Certifying the spin gap of a sawtooth ring of 4 triangles in the Hubbard model

The eight sites have one orbital each, and the 12 bonds are 1–2–3–4, 1–4, 1–5, 1–6, 2–5, 2–7, 3–7, 3–8, 4–6 and 4–8. The Hamiltonian is H = −t Σ hᵢⱼ + U Σ nᵢ↑nᵢ↓, where hᵢⱼ = Σσ (c†ᵢσ cⱼσ + h.c.) hops along a bond. Here t = 1 and U = 1, so energies are in units of t.

For eight electrons in this finite lattice model, E(S) is the lowest energy with total spin S. Which spin lies lowest, and by how much?

Bounds are rounded outwards (lower ones down, upper ones up). Gaps and percentages come from the rounded numbers.

The one-electron levels are −3.236, −1.414 (twice), 0, 1.236, 1.414 (twice) and 2, so eight free electrons close a shell below a gap of 1.236. Site by site, the frontier orbitals are (0, 0, 0, 0, 0.50, −0.50, −0.50, 0.50) at 0 and (0.26, 0.26, 0.26, 0.26, −0.43, −0.43, −0.43, −0.43) at 1.236. The odd ring on sites 1, 4 and 6 puts the graph outside Lieb's theorem. The table has the first four of the five possible spins.

S | multiplets | free electrons | E(S) ≤ (numerical eigenvector)
0 | 1,764 | −12.13 | −10.208
1 | 2,352 | −10.89 | −9.180
2 | 720 | −8.06 | −6.820
3 | 63 | −5.24 | −4.449

The trial states suggest Δ = E(1) − E(0) ≈ 1.028, but a positive lower bound on Δ needs a lower bound on E(1) above −10.208. We minimize ⟨H⟩ over moments for which ⟨A†B⟩ is a positive semidefinite matrix, and verify the dual solution in interval arithmetic. The sector enters as ⟨A†Z⟩ = 0 for Z = Σnᵢ − 8 and the total Sᶻ − S and S⁺, which annihilate a multiplet's top state. Moments are averaged over the eight permutations of the sites that preserve H. Rung 0 draws A and B from 1, cᵢσ, nᵢ, nᵢ↑nᵢ↓, cᵢ↑cᵢ↓ and the spins Sᵢ, and each later rung adds a family, all together with adjoints, spin-rotated images and i ↔ j.

rung | added | moments | seconds | E(0) ≥ | E(1) ≥ | Δ ≥ | Δ ≤
0 | – | 42 and 72 | 0.1 | −11.953 | −10.845 | −0.637 | 2.773
1 | nᵢ↓cᵢ↑ on the 8 sites | 56 and 100 | 0.1 | −10.325 | −9.324 | 0.884 | 1.145
2 | Sᶻᵢcⱼ↑ + S⁻ᵢcⱼ↓ on the 12 bonds | 127 and 251 | 0.3 | −10.238 | −9.249 | 0.959 | 1.058
3 | Sᶻᵢcₖ↑ + S⁻ᵢcₖ↓ on the 14 pairs i, k two bonds apart | 263 and 565 | 1.0 | −10.222 | −9.222 | 0.986 | 1.042
4 | nᵢcⱼ↑ on the 12 bonds | 404 and 869 | 2.4 | −10.219 | −9.208 | 1.000 | 1.039
5 | c†ⱼ↓cᵢ↑cᵢ↓ on the 12 bonds | 584 and 1245 | 5.0 | −10.215 | −9.195 | 1.013 | 1.035
6 | c†ᵢσ cⱼσ′ and cᵢσ cⱼσ′ on the 12 bonds | 632 and 1376 | 5.1 | −10.214 | −9.193 | 1.015 | 1.034

Rung 1 is the first to prove Δ > 0, and the last bracket is 1.8% as wide as the expected gap. For the other spins, rung 0 without the condition on S⁺ gives E(S) ≥ −7.977 for all S ≥ 2. So the ground state is a singlet, and these bounds put every other spin at least 1.015 higher. Here the sectors are small enough for verified Cholesky factorizations of H − E. With the numerical eigenvectors they give −10.2090 ≤ E(0) ≤ −10.2089 and −9.1801 ≤ E(1) ≤ −9.1800, so 1.0288 ≤ Δ ≤ 1.0290. The differences of each rung's two lower bounds, 1.001, 0.989, 1.000, 1.011, 1.020 and 1.021 from rung 1 on, are only estimates. At rung 6, a rotation-invariant mixture with only ⟨S²⟩ ≥ 2 has 632 moments and gives E(1) ≥ −9.773, a loss of 0.580. Keeping Sᶻ = 1 but dropping the condition on S⁺ gives −9.193, with no loss at these digits.

Some uncertified moments at rung 6, beside the symmetry-averaged trial states', are:

moment | S = 0, optimum | S = 0, trial | S = 1, optimum | S = 1, trial
⟨Sᶻ₁⟩ | 0.000 | 0.000 | 0.017 | 0.017
⟨Sᶻ₅⟩ | 0.000 | 0.000 | 0.233 | 0.233
⟨h₁₂⟩ | 0.735 | 0.733 | 0.867 | 0.868
⟨h₁₅⟩ | 1.133 | 1.135 | 0.913 | 0.914
electrons per orbital at 0.000 | 1.973 | 1.976 | 1.012 | 1.006
electrons per orbital at 1.236 | 0.024 | 0.021 | 0.985 | 0.994
electrons per orbital at 1.414 | 0.013 | 0.013 | 0.019 | 0.014
electrons per orbital at 2.000 | 0.004 | 0.004 | 0.007 | 0.006

For other values of U the first rungs give these lower bounds on Δ.

U | E(0) ≤ | E(1) ≤ | difference | rung 1 | rung 2 | rung 3 | rung 4 | rung 5 | rung 6
−8 | −35.610 | −30.541 | 5.069 | 3.600 | 3.838 | 4.007 | 4.252 | 4.606 | 4.615
−2 | −16.698 | −14.955 | 1.743 | 1.315 | 1.388 | 1.442 | 1.560 | 1.667 | 1.674
2 | −8.517 | −7.674 | 0.843 | 0.372 | 0.641 | 0.715 | 0.745 | 0.785 | 0.787
4 | −5.800 | −5.281 | 0.519 | −0.569 | 0.053 | 0.186 | 0.220 | 0.307 | 0.310
8 | −2.990 | −2.823 | 0.167 | −1.249 | −0.356 | −0.226 | −0.205 | −0.141 | −0.137
16 | −1.492 | −1.421 | 0.071 | −0.912 | −0.192 | −0.129 | −0.119 | −0.102 | −0.100